Delsarte–Yudin and Cohn–Woo three-point bounds for 86 particles on the sphere S¹¹ with the Yukawa repulsion exp(−1.2r)/r

N = 86 classical particles lie on the unit sphere in ℝ¹², and r is the chord between two. The energy E sums exp(−1.2r)/r over all 3655 pairs, and E₀ is its minimum.

Bounds are rounded outwards (lower ones down, upper ones up). The percentages that pairs and triples leave or close come from the printed bounds.

Write exp(−1.2r)/r as f(t), with t = x·y = 1 − r²/2. The zonal polynomials of S¹¹ are P₁ = t, P₂ = (12t² − 1)/11, P₃ = (14t³ − 3t)/11, P₄ = (224t⁴ − 84t² + 3)/143, … By the addition theorem, each structure factor S_k = 1 + (1/43) Σ_pairs P_k(t) is a sum of squares. For h = Σ c_k P_k,
E = 3698 c₀ − 43 h(1) + Σ_pairs (f − h) + 43 Σ_(k≥1) c_k S_k,
so E₀ ≥ 3698 c₀ − 43 h(1) if h ≤ f and c₁, c₂, … ≥ 0.

Where should h touch f? The uniform moments are ⟨t^j⟩ = 0, 1/12, 0, 1/56, … If S₁ to S_m vanished, a particle's 85 partners would have Σ t^j = 86⟨t^j⟩ − 1 = −1, 37/6, −1, 15/28, … up to j = m. Rule m, the Gauss or Radau quadrature for these sums, puts w partners at each root t of a polynomial. As f's derivatives are nonnegative, its Hermite interpolant there is an h ≤ f. Each has c_k ≥ 0, and proves E₀ ≥ 43 Σ w f. The last column is the rule's own 1 + Σ w P_(m+1)(t), which no real configuration can make negative. All entries are calculated from the unrounded t and w.
m | polynomial | t (w) | f(t) | lower bound | S_(m+1)
1 | 85t + 1 | −0.012 (85) | 0.1275 | 466.1 | −6.7
2 | (t + 1)(504t − 31) | −1 (5.87), 0.062 (79.13) | 0.04536, 0.1410 | 491.2 | −6.2
3 | 438t² + 66t − 31 | −0.352 (32.73), 0.201 (52.27) | 0.08455, 0.1736 | 509.15 | 0.081
At m = 4 the rule needs w = −0.086 at t = −1. Rule 3 has S₅ = 1.7, S₆ = 1.5, S₇ = 0.65, S₈ = 0.83, S₉ = 1.1, and nothing negative up to k = 16, so by duality those degrees add nothing.

For an explicit h of degree 3, round the nodes to −0.4, −0.4, 0.2, 0.2 (doubled where h is tangent). Calculated unrounded and shown to 5 decimals, f's divided differences are
order 0: 0.08024, 0.08024, 0.17327, 0.17327
order 1: 0.0862, 0.15506, 0.27267
order 2: 0.11478, 0.19602
order 3: 0.13541
h = 0.08024 + 0.0862(t + 0.4) + 0.11478(t + 0.4)² + 0.13541(t + 0.4)²(t − 0.2)
= 0.12874 + 0.17802t + 0.19602t² + 0.13541t³
= 0.14508 + 0.20703 P₁ + 0.17969 P₂ + 0.10639 P₃.
Here f − h = (t + 0.4)²(t − 0.2)² f⁽⁴⁾(ξ)/24 ≥ 0, h(1) = 0.63819 and E₀ ≥ 509.0.

Could real particles follow rule 3? Call its shells A, B. The polynomials ℓ_a = Σ ℓ_ak P_k that are 1 on shell a and 0 on the others are 0.3638 − 1.8083 P₁, 0.6362 + 1.8083 P₁. Sums of their products would be uniform averages, so a pair in shell c, at t, would carry 86 Σ ℓ_ak ℓ_bk P_k(t)/n_k − ℓ_a(1)δ_bc − ℓ_b(1)δ_ac triangles with the other sides a and b, where n_k = 1, 12 counts harmonics. The table uses the unrounded t and ℓ.
ab on c | Gram determinant | count
AA on A | 0.542 | 6.023
AB on A | 0.762 | 25.705
BB on A | 0.767 | 26.568
AA on B | 0.762 | 16.094
AB on B | 0.767 | 16.634
BB on B | 0.895 | 34.638
The counts aren't all integers. About one particle, each of its B partners would see others at azimuthal cosines −0.409 (×16.634), 0.167 (×34.638), so (from the unrounded values) their structure factors on S¹⁰ would start 0, 0, 0.03, 0.64, 1.7, 1.16.

For three distinct particles x, y, z let u = x·y, v = x·z, p = y·z − uv and q = (1 − u²)(1 − v²). The zonal polynomials of the azimuths about x become Q₀ = 1, Q₁ = p, Q₂ = (11p² − q)/10, Q₃ = (13p³ − 3pq)/10, Q₄ = (65p⁴ − 26p²q + q²)/40, Q₅ = (17p⁵ − 10p³q + pq²)/8, … Averaged over triples, M_k[i, j] = 84⟨u^i v^j Q_k⟩ + ⟨u^(i+j) (1 − u²)^k⟩ is positive semidefinite, by the same addition theorem, and the Gram determinant requires q ≥ p². A semidefinite program adds this up to total degree D, and interval arithmetic verifies its bound.
D | moments | nearest shells t (w) with w > 0.06, uncertified | lower bound | seconds
6 | 22 | −0.35 (32.7), 0.2 (52.3) | no gain | 0.2
8 | 40 | −0.35 (32.7), 0.2 (52.3) | no gain | 0.3
10 | 66 | −0.35 (32.7), 0.2 (52.3) | no gain | 0.5
12 | 101 | −0.35 (32.7), 0.2 (52.3) | no gain | 1.2

The best of 545 numerical descents has, numerically, 86 inequivalent sites, with t from −0.617 to 0.366. Its verified energy gives 509.15 ≤ E₀ ≤ 510.29. Random positions average 542.70, so the correlation energy (the amount that the upper bound saves) is 32.41. Pairs alone leave 3.5% of the correlation energy. Triples close 0% of that at D = 6, 0% at D = 8, 0% at D = 10 and 0% at D = 12, leaving 3.5%.